Effective mass along ∇x from the ground state's density, in a tetragonal lattice with space group P4̄n2

In the infinite continuum, H = −∇² + (∇²√ρ)/√ρ has ground state √ρ, where

ρ = 1 + 0.25 C₁ + 0.35 C₂ + 0.15 C₃
C₁ = cos x cos z + cos y cos z
C₂ = cos x sin z − cos y sin z
C₃ = sin 2x sin y − sin x sin 2y

The coordinates are the phases of the reciprocal basis vectors, in which ∇² = ∂x² + ∂y² + 0.75∂z². For small k along ∇x the lowest band is φ|k|². Bound φ = m/m*, which is also a mean-field condensate's superfluid fraction at this density.

Bounds are rounded outwards (lower ones down, upper ones up). Percentages come from the printed numbers.

For periodic u, the state √ρ exp(iκ(x + u)) has energy κ²J, where J = ⟨ρ|∇(x + u)|²⟩ is a mean over the cell. The best u is exact to order κ², so φ = min J. Subdividing the cell proves 0.26 ≤ ρ ≤ 1.74, so φ ≥ 0.26. By Cauchy–Schwarz, any conserved current also gives a lower bound. A uniform one gives φ ≥ 1/⟨1/ρ⟩ ≥ 0.87, and straight streamlines (Leggett) the mean of each line's harmonic mean, φ ≥ 0.93. At fixed x, ρ averages to 1, so no u(x) improves on φ ≤ 1.

Any u has a residual r = ∇·ρ∇(x + u), and correcting it would lower J by exactly ⟨r (−∇·ρ∇)⁻¹ r⟩. Replacing ρ there by its extremes puts the minimum between J − R/0.26 and J − R/1.74, where R = ⟨r (−∇²)⁻¹ r⟩. These 26 waves are needed, with −∇²f = tf:

wave | t | mean square
f₁ = sin x sin z | 1.75 | 1/4
f₂ = sin x cos z | 1.75 | 1/4
f₃ = cos 2x sin y | 5 | 1/4
f₄ = cos x sin 2y | 5 | 1/4
f₅ = sin x cos y | 2 | 1/4
f₆ = cos x sin y sin z | 2.75 | 1/8
f₇ = cos x sin y cos z | 2.75 | 1/8
f₈ = sin 2x | 4 | 1/2
f₉ = sin 2y sin z | 4.75 | 1/4
f₁₀ = sin 2y cos z | 4.75 | 1/4
f₁₁ = sin x cos y sin 2z | 5 | 1/8
f₁₂ = sin x cos y cos 2z | 5 | 1/8
f₁₃ = sin 2x sin 2z | 7 | 1/4
f₁₄ = sin 2x cos 2z | 7 | 1/4
f₁₅ = cos 2x sin 2y sin z | 8.75 | 1/8
f₁₆ = cos 2x sin 2y cos z | 8.75 | 1/8
f₁₇ = sin 3x cos y | 10 | 1/4
f₁₈ = sin x cos 3y | 10 | 1/4
f₁₉ = cos 3x sin y sin z | 10.75 | 1/8
f₂₀ = cos 3x sin y cos z | 10.75 | 1/8
f₂₁ = cos x sin 3y sin z | 10.75 | 1/8
f₂₂ = cos x sin 3y cos z | 10.75 | 1/8
f₂₃ = sin 4x | 16 | 1/2
f₂₄ = sin 3x cos 3y | 18 | 1/4
f₂₅ = sin 4x cos 2y | 20 | 1/4
f₂₆ = sin 2x cos 4y | 20 | 1/4

∇x·∇C₁ = −f₂, ∇x·∇C₂ = −f₁ and ∇x·∇C₃ = 2 f₃ − f₄. So u = 0 has r = −0.35 f₁ − 0.25 f₂ + 0.3 f₃ − 0.15 f₄ and R = 0.35²×(1/4)/1.75 + 0.25²×(1/4)/1.75 + 0.3²×(1/4)/5 + 0.15²×(1/4)/5 ≈ 0.03205, giving 0.876 ≤ φ ≤ 0.982, which gains nothing from below. Next vary u in f₁, f₂, f₃ and f₄.

−∇·(C₁∇f₁) = (5/4) f₁₁ + (7/8) f₁₃
−∇·(C₂∇f₁) = −(1/2) f₅ + (1/2) f₈ + (5/4) f₁₂ − (7/8) f₁₄
−∇·(C₃∇f₁) = −(1/8) f₆ − (3/8) f₉ + (11/8) f₁₅ − (15/8) f₁₉
−∇·(C₁∇f₂) = (1/2) f₅ + (1/2) f₈ + (5/4) f₁₂ + (7/8) f₁₄
−∇·(C₂∇f₂) = −(5/4) f₁₁ + (7/8) f₁₃
−∇·(C₃∇f₂) = −(1/8) f₇ − (3/8) f₁₀ + (11/8) f₁₆ − (15/8) f₂₀
−∇·(C₁∇f₃) = (3/2) f₇ + 3 f₁₆ + (7/2) f₂₀
−∇·(C₂∇f₃) = (3/2) f₆ − 3 f₁₅ + (7/2) f₁₉
−∇·(C₃∇f₃) = (1/4) f₅ − (5/4) f₁₇ − (5/4) f₁₈ + 2 f₂₃ + (9/4) f₂₄ − (5/2) f₂₅
−∇·(C₁∇f₄) = (3/2) f₇ + 2 f₁₀ + 3 f₁₆ + (7/2) f₂₂
−∇·(C₂∇f₄) = −(3/2) f₆ + 2 f₉ + 3 f₁₅ − (7/2) f₂₁
−∇·(C₃∇f₄) = (1/4) f₅ − (1/2) f₈ + (5/4) f₁₇ − (5/4) f₁₈ − (9/4) f₂₄ + (5/2) f₂₆

With coefficients c₁, c₂, c₃ and c₄, J = 1 + 0.175 c₁ + 0.125 c₂ − 0.15 c₃ + 0.075 c₄ + 0.4375 c₁² + 0.4375 c₂² + 1.25 c₃² + 1.25 c₄². Near its minimum, u = −0.2 f₁ − 0.14 f₂ + 0.06 f₃ − 0.03 f₄ has J ≈ 0.96795 and
r = −0.005 f₂ − 0.018625 f₅ − 0.051 f₆ − 0.013875 f₇ + 0.05025 f₈ + 0.00975 f₉ + 0.007125 f₁₀ + 0.00125 f₁₁ + 0.13125 f₁₂ + 0.086625 f₁₃ − 0.030625 f₁₄ + 0.13575 f₁₅ + 0.006375 f₁₆ + 0.016875 f₁₇ + 0.005625 f₁₈ − 0.12975 f₁₉ − 0.091875 f₂₀ − 0.03675 f₂₁ + 0.02625 f₂₂ − 0.018 f₂₃ − 0.030375 f₂₄ + 0.0225 f₂₅ + 0.01125 f₂₆.
Then R ≈ 0.00185 (its largest parts being 23% from f₁₂, 17% from f₈ and 14% from f₁₃), so 0.9608 ≤ φ ≤ 0.9669. The best u has the symmetry of ∇x·∇ρ, and all such waves up to a cutoff give:

symmetrized waves in u | J ≤ | φ ≥ | φ ≤ | width/(1 − φ) | time
15 with t ≤ 5 | 0.9670 | 0.9629 | 0.9664 | 10% | 1 ms
33 with t ≤ 9 | 0.9664 | 0.9644 | 0.9661 | 5.0% | 5 ms
76 with t ≤ 16 | 0.96582 | 0.96554 | 0.96578 | 0.70% | 2 ms
168 with t ≤ 26.75 | 0.965733 | 0.965706 | 0.965729 | 0.067% | 8 ms
374 with t ≤ 45.75 | 0.9657243 | 0.9657220 | 0.9657240 | 0.0058% | 17 ms

So 1.0354925 ≤ m*/m ≤ 1.0354947. Second order in ρ − 1 gives 1 − 0.03205, which is provably too high, by about 6.5% of 1 − φ. Along ∇z, φ lies in [0.9580, 0.9581], so that direction is heavier.

Changing the modulation gives:

ρ | second order | certified φ
1 + 0.125 C₁ + 0.175 C₂ + 0.075 C₃ | 0.9920 | [0.9918, 0.9919]
1 + 0.35 C₂ + 0.15 C₃ | 0.9769 | [0.9753, 0.9754]
1 + 0.25 C₁ + 0.15 C₃ | 0.9854 | [0.9851, 0.9852]
1 + 0.25 C₁ + 0.35 C₂ | 0.9736 | [0.9722, 0.9723]